A sum of squares for two coupled anharmonic coordinates

(a) A particle in two dimensions has H = −∇² + V with V = x⁴/2 + x²y²/4 + x²/2 − xy + y²/2 (ħ²/2m = 1). E₀ is its lowest energy. Enclose E₀ between a sum of squares and a Gaussian.
(b) As in (a), with V = 2x⁴ + x²y²/4 + x²/2 − xy + y²/2.
(c) As in (a), with V = 9x⁴ + x²y²/4 + x²/2 − xy + y²/2.

Bounds are rounded outwards (lower ones down, upper ones up). Gaps and percentages come from the rounded numbers as printed.

(a) For any real vector field W, H = ΣAᵢ†Aᵢ + U with Aᵢ = ∂ᵢ + Wᵢ and U = V + div W − |W|². So E₀ ≥ min U.

W = (x/2, y/2) has div W = 1 and |W|² = x²/4 + y²/4, so
  U = x⁴/2 + x²y²/4 + x²/4 − xy + y²/4 + 1
    = (1/2)(x² − 1/2)² + (1/4)(xy − 1/2)² + (3/4)(x − y/2)² + y²/16 + 13/16
and E₀ ≥ 13/16 > 0.812.

W = (x, y/2) has div W = 3/2 and |W|² = x² + y²/4, so
  U = x⁴/2 + x²y²/4 − x²/2 − xy + y²/4 + 3/2
    = (1/2)(x² − 3/4)² + (1/4)(xy − 1)² + (1/4)(x − y)² + 31/32
and E₀ ≥ 31/32 > 0.968.

W = (x − 7y/25, 16y/25 − 7x/25) has div W = 41/25 and |W|² = 674x²/625 − 574xy/625 + 61y²/125, so
  U = x⁴/2 + x²y²/4 − 723x²/1250 − 51xy/625 + 3y²/250 + 41/25
    = (1/2)(x² − 374/625)² + (1/4)(xy − 94/625)² + (1/50)(x − 4y/25)² + 359y²/31250 + 568478/390625
and E₀ ≥ 568478/390625 > 1.455.

Upper bound. Let ψ² be Gaussian with covariance C = [[α, κ], [κ, β]] and mean 0, so that its kinetic energy is tr C⁻¹/4. Here ⟨V⟩ = 3α²/2 + αβ/4 + κ²/2 + α/2 − κ + β/2. With α = 1/3, β = 2/3 and κ = 1/12, E₀ ≤ (24/31 + 12/31) + (1/6 + 17/288 + 1/6 − 1/12 + 1/3) = 16103/8928 < 1.804.

So 1.455 ≤ E₀ ≤ 1.804, a gap of 20% of the zero-point energy. Numerically (uncertified) E₀ ≈ 1.7680. On the same scale the lower bounds 0.812, 0.968 and 1.455 miss it by 54%, 45% and 18%, and the upper by 2.0%.

(b) W = (x/2, y/2) has div W = 1 and |W|² = x²/4 + y²/4, so
  U = 2x⁴ + x²y²/4 + x²/4 − xy + y²/4 + 1
    = 2(x² − 3/16)² + x²y²/4 + (x − y/2)² + 119/128
and E₀ ≥ 119/128 > 0.929.

W = (x, y/2) has div W = 3/2 and |W|² = x² + y²/4, so
  U = 2x⁴ + x²y²/4 − x²/2 − xy + y²/4 + 3/2
    = 2(x² − 3/8)² + x²y²/4 + (x − y/2)² + 39/32
and E₀ ≥ 39/32 > 1.218.

W = (7x/5 − y/4, 13y/20 − x/4) has div W = 41/20 and |W|² = 809x²/400 − 41xy/40 + 97y²/200, so
  U = 2x⁴ + x²y²/4 − 609x²/400 + xy/40 + 3y²/200 + 41/20
    = 2(x² − 317/800)² + (1/4)(xy + 9/200)² + (1/16)(x + y/50)² + 599y²/40000 + 555349/320000
and E₀ ≥ 555349/320000 > 1.735.

Upper bound. Here ⟨V⟩ = 6α² + αβ/4 + κ²/2 + α/2 − κ + β/2. With α = 1/4, β = 3/4 and κ = 3/40, E₀ ≤ (100/97 + 100/291) + (3/8 + 159/3200 + 1/8 − 3/40 + 3/8) < 2.225.

So 1.735 ≤ E₀ ≤ 2.225, a gap of 22% of the zero-point energy. Numerically (uncertified) E₀ ≈ 2.1950. On the same scale the lower bounds 0.929, 1.218 and 1.735 miss it by 58%, 45% and 21%, and the upper by 1.4%.

(c) W = (x/2, y/2) has div W = 1 and |W|² = x²/4 + y²/4, so
  U = 9x⁴ + x²y²/4 + x²/4 − xy + y²/4 + 1
    = 9(x² − 1/24)² + x²y²/4 + (x − y/2)² + 63/64
and E₀ ≥ 63/64 > 0.98.

W = (2x, y/2) has div W = 5/2 and |W|² = 4x² + y²/4, so
  U = 9x⁴ + x²y²/4 − 7x²/2 − xy + y²/4 + 5/2
    = 9(x² − 1/4)² + x²y²/4 + (x − y/2)² + 31/16
and E₀ ≥ 31/16 > 1.93.

W = (2x − y/6, 2y/3 − x/6) has div W = 8/3 and |W|² = 145x²/36 − 8xy/9 + 17y²/36, so
  U = 9x⁴ + x²y²/4 − 127x²/36 − xy/9 + y²/36 + 8/3
    = 9(x² − 17/81)² + (1/4)(xy − 2/9)² + x²/4 + y²/36 + 1646/729
and E₀ ≥ 1646/729 > 2.25.

Upper bound. Here ⟨V⟩ = 27α² + αβ/4 + κ²/2 + α/2 − κ + β/2. With α = 1/6, β = 2/3 and κ = 0, E₀ ≤ (3/2 + 3/8) + (3/4 + 1/36 + 1/12 + 1/3) = 221/72 < 3.07.

So 2.25 ≤ E₀ ≤ 3.07, a gap of 27% of the zero-point energy. Numerically (uncertified) E₀ ≈ 3.013. On the same scale the lower bounds 0.98, 1.93 and 2.25 miss it by 67%, 36% and 25%, and the upper by 1.9%.